Searching for the best lower bound from a fixed number of operators: 5 electrons in 5 orbitals of the radical NB1[C]=N1 with its C–N4 bond stretched to 1.50 Å

The radical CH₂BN₂ (SMILES NB1[C]=N1, with its heavy atoms numbered from the left), with its C–N4 bond stretched from 1.28 to 1.50 Å. Bond lengths in Å: B–C 1.59; B–N4 1.39. We keep 5 electrons in 5 localized ROHF/6-31G orbitals of the doublet, and freeze the other 22. Filled in the mean field: 1 = σ(C–N4), 2 = π(B–C–N4). Half filled: 3 = p(B) − sp(C) − p(N4). Empty: 4 = π*(C–N4), 5 = σ*(C–N4).

Let a_p and b_p remove an up and a down electron from orbital p, and E_pq = a_p†a_q + b_p†b_q. Then H = Σ h_pq E_pq + ½ Σ (pq|rs) (E_pq E_rs − δ_qr E_ps) is defined by these rounded integrals, with h_pq = h_qp and (pq|rs) = (qp|rs) = (rs|pq). Any others are set to zero. That can drop small repulsion integrals, apart from their mean field, which we add to h. With that and the rounding, this H is only a model of the active space. Energies are in millihartree.
h11 = −2922, h22 = −2187, h33 = −2002, h44 = −1967, h55 = −1962, h13 = 22, h15 = 68, h24 = 39, h35 = 45
(11|11) = 696, (11|22) = 481, (11|33) = 441, (11|44) = 488, (11|55) = 632, (22|22) = 449, (22|33) = 361, (22|44) = 419, (22|55) = 461, (33|33) = 485, (33|44) = 448, (33|55) = 456, (44|44) = 519, (44|55) = 504, (55|55) = 627
(12|12) = 38, (13|13) = 21, (14|14) = 20, (15|15) = 167, (23|23) = 11, (24|24) = 115, (25|25) = 18, (34|34) = 26, (35|35) = 27, (45|45) = 30
(11|13) = −12, (11|15) = −32, (11|24) = −18, (11|35) = −25, (22|13) = 3, (22|15) = −50, (22|24) = −53, (22|35) = −6, (33|13) = −15, (33|15) = 66, (33|24) = 59, (33|35) = −9, (44|13) = −11, (44|15) = 47, (44|24) = 55, (44|35) = −6, (55|13) = −11, (55|15) = −10, (55|35) = −16
(12|14) = 4, (12|25) = −6, (12|34) = −9, (12|45) = 28, (13|15) = −16, (13|24) = −10, (13|35) = 16, (14|23) = −4, (14|25) = 17, (14|34) = −7, (14|45) = 11, (15|24) = 108, (15|35) = −2, (23|25) = −2, (23|34) = 10, (23|45) = −2, (25|34) = −3, (25|45) = 2, (34|45) = −8

E₀ is the lowest energy of this finite-basis H for 5 electrons with total spin 1/2. ⟨H⟩ is linear in the moments γ_pq = ⟨E_pq⟩ and Γ(pq|rs) = ⟨E_pq E_rs⟩ − δ_qr γ_ps, the spin-free one- and two-electron reduced density matrices (RDMs). As H is real, we can take the state to be real, with γ_pq = γ_qp and Γ(pq|rs) = Γ(rs|pq) = Γ(qp|sr). Minimizing ⟨H⟩ over all values of the moments that meet a chosen set of necessary conditions is a semidefinite program, and gives a lower bound (the variational 2-RDM method, or bootstrap).

Our operators are the excitations E_pq, the triplet excitations M_pq = √6 b_p†a_q, the singlet pairs S_pq = b_q a_p + b_p a_q, the triplet pairs T_pq = √6 a_q a_p, the hole pairs S† and T†, and c_p = √2 a_p and c†. The square roots only clear fractions. Averaging a state over all directions of its spin leaves γ and Γ unchanged, so we always do so, for trial states too. Then γ and Γ determine the averages of our operators' products, through ⟨a_p†a_q⟩ = γ_pq/2, ⟨a_p†b_r†b_s a_q⟩ = [2Γ(pq|rs) + Γ(ps|rq)]/6 and ⟨a_p†a_r†a_s a_q⟩ = [Γ(pq|rs) − Γ(ps|rq)]/6, and the same with a and b exchanged.

The N-representability conditions that we impose are:
- Sum rules, two for the number of electrons and one for the total spin: Σ γ_pp = 5, Σ_r Γ(pq|rr) = 4γ_pq and Σ Γ(pq|qp) = −4.
- The square O†O has ⟨O†O⟩ ≥ 0 for every real combination O of the operators in a chosen basis, so that their moment matrix ⟨A†B⟩ is positive semidefinite. It has a block for each type of operator, and the constant 1 counts as type E. Complete blocks give the P (S, T), Q (S†, T†) and G (E, M) conditions.

For a cubic operator O, the three-body terms cancel in the anticommutator {O†, O} = O†O + OO†, which we take as its square. So ⟨{O†, O}⟩ ≥ 0 is one more condition on the same moments (Erdahl). Cubic operators in the basis get blocks of their own, with entries ⟨{A†, B}⟩. The blocks Ec and Ma hold the products E_pq c_r (spin 1/2) and M_pq a_r (spin 3/2), and if complete they give the T2 condition. Sc and Ta hold S_pq c_r (spin 1/2) and T_pq a_r (spin 3/2), and give T1. Not all are independent, as S_pq c_r + S_qr c_p + S_rp c_q = 0.

This H is small enough to diagonalize, so we do that first. To make a trial state, we take the main kets of the exact lowest state, and optimize and round their amplitudes. This trial state, which we don't normalize, gives an upper bound. In its kets, pq creates the singlet pair a_p†b_q† + a_q†b_p†, pp creates a_p†b_p†, and a lone p creates a_p†.
ψ = 500|11 22 3⟩ − 73|11 44 3⟩ − 40|22 55 3⟩ − 26|11 23 4⟩ − 24|15 24 3⟩ + 13|11 24 3⟩ + 12|22 35 1⟩ + 11|12 45 3⟩ + 10|44 55 3⟩ − 7|11 55 3⟩ + 6|15 44 3⟩ − 6|22 44 3⟩ − 5|22 33 5⟩ + 4|12 33 4⟩ − 4|22 44 1⟩ + 3|11 25 4⟩ + 2|15 22 3⟩ − 2|15 34 2⟩ − 2|34 55 2⟩ − 2|35 44 1⟩
Its energy is U ≈ −7710.692, and its correlation energy, counted from its first ket, is 56. The orbitals hold 1.97, 1.93, 1.00, 0.07 and 0.03 electrons. By the gap we mean U minus the lower bound, and by a gain or loss a rise or fall of the lower bound. We also use E₀ to judge our progress and decide when to stop.

We start with every linear and quadratic operator in the basis. The bound is then −7715.51.

We may add 10 operators, and want the smallest gap. We first choose them greedily. At each step we look for single operators or small groups that would rule out the current minimizer, and shortlist them, mainly by cheap estimates that use ψ. We try each candidate by solving again, and keep the one that raises the bound most per operator. Those that we show or work through are picked afterwards: the winner, and a sample that favours large gains and violations. Choices are made before rounding, and ties or very near ties are broken arbitrarily. Gains, losses and computed bounds follow from the rounded gaps, so a very small gain or loss shows as zero. Moments, matrix entries, weights and other diagnostics are each rounded from unrounded values, so they can disagree in the last digits, or show as zero when small. Numbers are computed in floating point unless they are called proved. Proved bounds are rounded outwards, and the windows between them come from the printed numbers, as do percentages. By the minimizer we mean the optimal moments, taken near their analytic centre if they aren't unique.

The dual solution is a certificate: it writes ⟨H⟩ as the bound plus nonnegative terms, such as weighted squares. A term's slack is its value in ψ, so the slacks add up to the gap and show where the bound, or ψ, falls short. In a tight certificate, an operator's square can therefore have a large weight only if the operator nearly annihilates ψ. A certificate's split into squares isn't unique, so squares that we quote in different places can come from different splits. In tables, O combines the new operators, and perhaps some already in the basis, so that its square has a negative average at the minimizer.

Step 1. The gap is 4.82. We try 41 candidates, and show 10.
Terms with most slack, taking at most one from each block: the square of E15 + 0.62 E24 − 0.33 E22 + 1.12 + … with weight 311 has 0.8; the square of M15 + 0.63 M24 − 0.3 M55 − 0.27 M44 + … with weight 59 has 0.8.
The off-diagonal moments that lower the minimizer's energy most, relative to ψ, are Γ(15|24) = −0.227 (−0.218 in ψ; coefficient 216 in ⟨H⟩, counting every term with this moment), Γ(15|15) = −0.169 (−0.158 in ψ; coefficient 167 in ⟨H⟩), Γ(24|24) = −0.298 (−0.281 in ψ; coefficient 115 in ⟨H⟩) and Γ(23|34) = −0.22 (−0.13 in ψ; coefficient 20 in ⟨H⟩).
add | O | ⟨{O†, O}⟩ | in ψ | gain
E32c2, E32c4, E34c2, E34c4 | E34c2 − 0.5 E32c4 + 0.2 E32c2 − 0.2 E34c4 | −0.061 | 0.043 | 0.47
E32c2, E34c2, E34c4 | E34c2 + 0.1 E32c2 − 0.1 E34c4 | −0.034 | 0.028 | 0.24
E34c2 | E34c2 | −0.019 | 0.014 | 0.08
M11a2, M41a5 | M41a5 − 0.5 M11a2 | −0.017 | 0.0045 | 0.23
M33a4, M42a4, M51a4, M52a5 | M42a4 + 0.7 M52a5 + 0.2 M51a4 − 0.1 M33a4 | −0.026 | 0.014 | 0.50
S22c3, S23c4, S34c2, S44c3 | S34c2 − 0.5 S23c4 − 0.1 S22c3 + 0.1 S44c3 | −0.061 | 0.042 | 0.49
S22c3, S34c2, S44c3 | S34c2 − 0.04 S22c3 + 0.04 S44c3 | −0.036 | 0.021 | 0.25
S34c2 | S34c2 | −0.019 | 0.013 | 0.08
S34c2, S44c3 | S34c2 + 0.05 S44c3 | −0.030 | 0.018 | 0.19
T12a5 | T12a5 | −0.0057 | 0.0017 | 0.09
We keep M33a4, M42a4, M51a4 and M52a5.

Step 2. The gap is 4.32. We try 31 candidates, and show 10.
Slack in each block or other part of the certificate, leaving out any that rounds to zero: E 1.87, M 0.85, S 0.47, S† 0.16, T 0.11, T† 0.36, Ma 0.50.
(a) The minimizer has Γ(55|55) = 0.017 (0.013 in ψ) and Γ(12|45) = −0.047 (−0.040 in ψ; coefficient 56 in ⟨H⟩). For A = M52a5, B = M54a5, C = M51a4 and D = M33a4,
⟨{A†, A}⟩ = 3γ55 − Γ(22|55) − 2Γ(25|52) − 3Γ(55|55) = 0.0542
⟨{A†, B}⟩ = −Γ(24|55) − 2Γ(25|54) = −0.0003, ⟨{B†, B}⟩ = 3γ55 − Γ(44|55) − 2Γ(45|54) − 3Γ(55|55) = 0.0197
⟨{A†, C}⟩ = Γ(12|45) − Γ(15|42) = −0.0988, ⟨{B†, C}⟩ = Γ(14|45) − Γ(15|44) + 3Γ(15|55) = 0.0349, ⟨{C†, C}⟩ = 3γ55 + Γ(11|44) − 2Γ(11|55) − Γ(14|41) − Γ(15|51) − 2Γ(44|55) − Γ(45|54) = 0.222
⟨{A†, D}⟩ = 0, ⟨{B†, D}⟩ = Γ(33|55) + 2Γ(35|53) = −0.01, ⟨{C†, D}⟩ = −2Γ(13|35) − Γ(15|33) = 0.16, ⟨{D†, D}⟩ = 3γ33 − 3Γ(33|33) − Γ(33|44) − 2Γ(34|43) = 3.05
So O = A − 0.9B + 0.6C − 0.03D has ⟨{O†, O}⟩ = −0.0092, against 0.017 in ψ.
Adding M54a5 gains 0.22.
(b) The minimizer has Γ(34|43) = −0.065 (−0.038 in ψ; coefficient 26 in ⟨H⟩). For A = E34c2,
⟨{A†, A}⟩ = 2γ33 − Γ(22|33) + Γ(22|44) + 2Γ(34|43) = −0.025
So O = A has ⟨{O†, O}⟩ = −0.025, against 0.014 in ψ.
Adding E34c2 gains 0.09.
(c) The minimizer has Γ(34|43) = −0.065 (−0.038 in ψ; coefficient 26 in ⟨H⟩) and γ44 = 0.077 (0.065 in ψ). For A = S34c2,
⟨{A†, A}⟩ = 4 − 2γ22 − 2γ33 − 2γ44 + Γ(22|33) + Γ(22|44) + 2Γ(33|44) + 2Γ(34|43) = −0.028
So O = A has ⟨{O†, O}⟩ = −0.028, against 0.013 in ψ.
Adding S34c2 gains 0.11.
Gains from other candidates: E31c1, E31c5 and E35c1 → 0.10; E31c5, E35c1 and E35c5 → 0.10; M11a2 → 0.20; M12a5 → 0.15; M21a5 → 0.06; M32a3 → 0.06; T12a5 → 0.07.
We keep M54a5, which takes two electrons from π*(C–N4) and σ*(C–N4) and puts one into σ*(C–N4).

Step 3. The gap is 4.10. We try 33 candidates, and show 9.
(a) The minimizer has Γ(12|21) = −1.890 (−1.905 in ψ; coefficient 38 in ⟨H⟩). For A = M11a2 and B = M52a5,
⟨{A†, A}⟩ = 3γ11 − 3Γ(11|11) − Γ(11|22) − 2Γ(12|21) = 0.013
⟨{A†, B}⟩ = Γ(11|55) + 2Γ(15|51) = 0.036, ⟨{B†, B}⟩ = 3γ55 − Γ(22|55) − 2Γ(25|52) − 3Γ(55|55) = 0.054
So O = A − 0.6B has ⟨{O†, O}⟩ = −0.011, against 0.0053 in ψ.
Adding M11a2 gains 0.14.
(b) The minimizer has Γ(34|43) = −0.066 (−0.038 in ψ; coefficient 26 in ⟨H⟩). For A = E34c2,
⟨{A†, A}⟩ = 2γ33 − Γ(22|33) + Γ(22|44) + 2Γ(34|43) = −0.027
So O = A has ⟨{O†, O}⟩ = −0.027, against 0.014 in ψ.
Adding E34c2 gains 0.09.
(c) The minimizer has γ22 = 1.924 (1.935 in ψ) and Γ(12|21) = −1.890 (−1.905 in ψ; coefficient 38 in ⟨H⟩). For A = M21a5 and B = M54a5,
⟨{A†, A}⟩ = 3γ22 − 2Γ(11|22) + Γ(11|55) − Γ(12|21) − Γ(15|51) − 2Γ(22|55) − Γ(25|52) = −0.003
⟨{A†, B}⟩ = −Γ(12|54) − 2Γ(14|52) = 0.012, ⟨{B†, B}⟩ = 3γ55 − Γ(44|55) − 2Γ(45|54) − 3Γ(55|55) = 0.027
So O = A − 0.4B has ⟨{O†, O}⟩ = −0.0083, against 0.0033 in ψ.
Adding M21a5 gains 0.07.
Gains from other candidates: M14a5 → 0.11; M22a3 → 0.00; M22a4 → 0.06; M41a5 → 0.10; S34c2 → 0.11; T12a5 → 0.04.
We keep M11a2, which takes two electrons from σ(C–N4) and π(B–C–N4) and puts one into σ(C–N4). The new certificate has M11a2 in the square of M11a2 − 0.74 M52a5 + 0.09 M42a4 − 0.05 M51a4 + …, with weight 20, and its cross terms with M11a2 supply 7.2 of the coefficient 20 of Γ(14|41) in ⟨H⟩.

Steps 4 to 7, showing only what we keep:
step | gap | add | O | ⟨{O†, O}⟩ | in ψ | gain
4 | 3.96 | S34c2 | S34c2 | −0.040 | 0.013 | 0.23
5 | 3.73 | M14a5 | M52a5 + 0.5 M42a4 − 0.5 M54a5 + 0.4 M51a4 − 0.07 M33a4 − 0.03 M14a5 | −0.0035 | 0.0086 | 0.17
6 | 3.56 | M41a5 | M41a5 − 0.3 M52a5 | −0.0041 | 0.0032 | 0.13
7 | 3.43 | M21a5 | M21a5 − 0.3 M54a5 | −0.0060 | 0.0027 | 0.12

With 10 operators added, the bound is −7714.00 and the gap is 3.31.

Later choices can make earlier ones redundant, so we next try swaps. We take out each of the added operators in turn, try up to 20 likely others in its place, and list the best of them. For up to seven rounds we make the best swap, unless it gains very little. After the first round, a table may show only the best swap and a random sample of the others.

Swap 1. The gap is 3.31.
Terms with most slack: the square of E15 + 0.71 E24 − 0.33 E22 + 1.05 + … with weight 264 has 0.7; the square of M11a2 + 0.88 M42a4 − 0.6 M54a5 + 0.44 M52a5 + … with weight 25 has 0.45; the square of M15 + 0.45 M24 + 0.2 M11 + 0.1 M22 + … with weight 86 has 0.41.
take out | gap without it | put in | gap then
M11a2 | 3.55 | T12a5 | 3.48
M14a5 | 3.44 | S33c2 | 3.38
M21a5 | 3.43 | S33c2 | 3.34
M33a4 | 3.85 | T23a4 | 3.74
M41a5 | 3.51 | T12a5 | 3.45
M42a4 | 3.80 | T23a4 | 3.68
M51a4 | 3.60 | M12a5 | 3.50
M52a5 | 3.57 | M12a5 | 3.45
M54a5 | 3.56 | M11a4 | 3.35
S34c2 | 3.56 | E34c2 | 3.36
These swaps would gain very little, if anything, so we stop.

A greedy search favours the blocks that it has already opened. So for each block that lacks more than 5 operators at the start, we also try filling it first, and using the others only once it stops gaining. In both stages we undo any last steps that gain little per operator. These are the operators picked, with the gap after each:
Block Ec first: E32c2, E32c4, E34c2 and E34c4 → 4.35; E31c1, E31c5 and E35c1 → 3.28; E35c5 → 3.08; E44c5 → 3.02; M31a5 → 2.851.
Block Ma first: M33a4, M42a4, M51a4 and M52a5 → 4.32; M54a5 → 4.10; M11a2 → 3.96; M14a5 → 3.74; M41a5 → 3.63; M21a5 → 3.56; M22a4 → 3.43.
Block Sc first: S22c3, S23c4, S34c2 and S44c3 → 4.33; S13c5, S35c1 and S55c3 → 3.20; S11c3 → 3.00; S33c5 → 2.942; S33c1 → 2.870.
Block Ta first: T12a5 → 4.73; T14a5 → 4.54; S34c2 → 4.29; S22c3, S23c4 and S44c3 → 4.00; S13c5, S35c1 and S55c3 → 3.06; S11c3 → 2.850.
We also try a beam search, with a tighter shortlist. It extends each basis by only its most promising candidates, and keeps the best four such bases of each size, counting those with equal gaps as one. It picks these, with the gap after each: E34c2 → 4.74; M33a5, M41a4 and M51a5 → 4.20; S45c2 and S55c1 → 3.75; E31c5 and E35c1 → 3.56; E32c2 and E32c4 → 3.20.

We can also work downwards, by completing blocks and then repeatedly dropping the new operators that the certificate needs least, until few enough are left:
blocks completed | new operators | gap with them all | left after pruning | gap
Ec | 125 | 0.972 | E11c5, E13c1, E22c3, E23c2, E23c4, E42c5, E43c4, E44c3, E51c5, E53c5 | 4.10
Ma | 50 | 2.071 | M11a3, M11a5, M22a3, M23a4, M31a3, M33a5, M41a4, M43a4, M51a5, M53a5 | 3.60
Sc | 50 | 1.278 | S11c5, S13c5, S22c1, S22c5, S23c4, S24c1, S34c2, S35c1, S44c3, S55c3 | 3.19

The best choice that we kept is S11c3, S13c5, S22c3, S23c4, S34c2, S35c1, S44c3, S55c3, T12a5 and T14a5, with a gap of 2.850 against the greedy 3.31. It has 1 operator in common with the greedy choice.

Completing every cubic block would leave a gap of 0.878.

The sum-of-squares certificate for the conditions that we chose, rounded to rational numbers and verified in exact arithmetic, proves E₀ ≥ −7713.542. These are some of its main squares:
weight | operator | slack
460 | E15 + 0.27 E24 − 0.2 E55 + 0.74 + … | 0.56
129 | E24 − 0.27 E22 − 0.25 E11 + 0.93 + … | 0.35
99 | E11 + 0.95 E55 + 0.32 E44 − 2.6 + … | 0.09
87 | M15 + 0.31 M24 − 0.14 M55 − 0.09 M51 + … | 0.19
32 | S22† + 0.47 S11† − 0.46 S24† + 0.13 S44† + … | 0.08
17 | S34c2 + 0.98 S35c1 − 0.88 S13c5 − 0.73 S23c4 + … | 0.10
To see why M15 and M51 go together, note that M15|22 55 3⟩ = −M51|11 22 3⟩. These kets have amplitudes −40 and 500 in ψ, so they cancel in M15 − 0.08 M51. Its square averages to 0.0056 in ψ, against 0.044 for M15 alone.
Note that S22†|11 44 3⟩ = S44†|11 22 3⟩. These kets have amplitudes −73 and 500 in ψ, so they cancel in S22† + 0.15 S44†. Its square averages to 0.0023 in ψ, against 0.085 for S22† alone.
Since S34c2 takes an electron from the nearly empty π*(C–N4), and its adjoint puts an electron into the nearly full π(B–C–N4), both nearly annihilate ψ, and its square averages to only 0.013 there.

With the trial state, we have proved −7713.542 ≤ E₀ ≤ −7710.692, a window of 2.850, or 5.1% of ψ's correlation energy. Our earlier diagonalization gave E₀ ≈ −7710.774, so the lower bound is off by 2.768 and the upper by 0.082.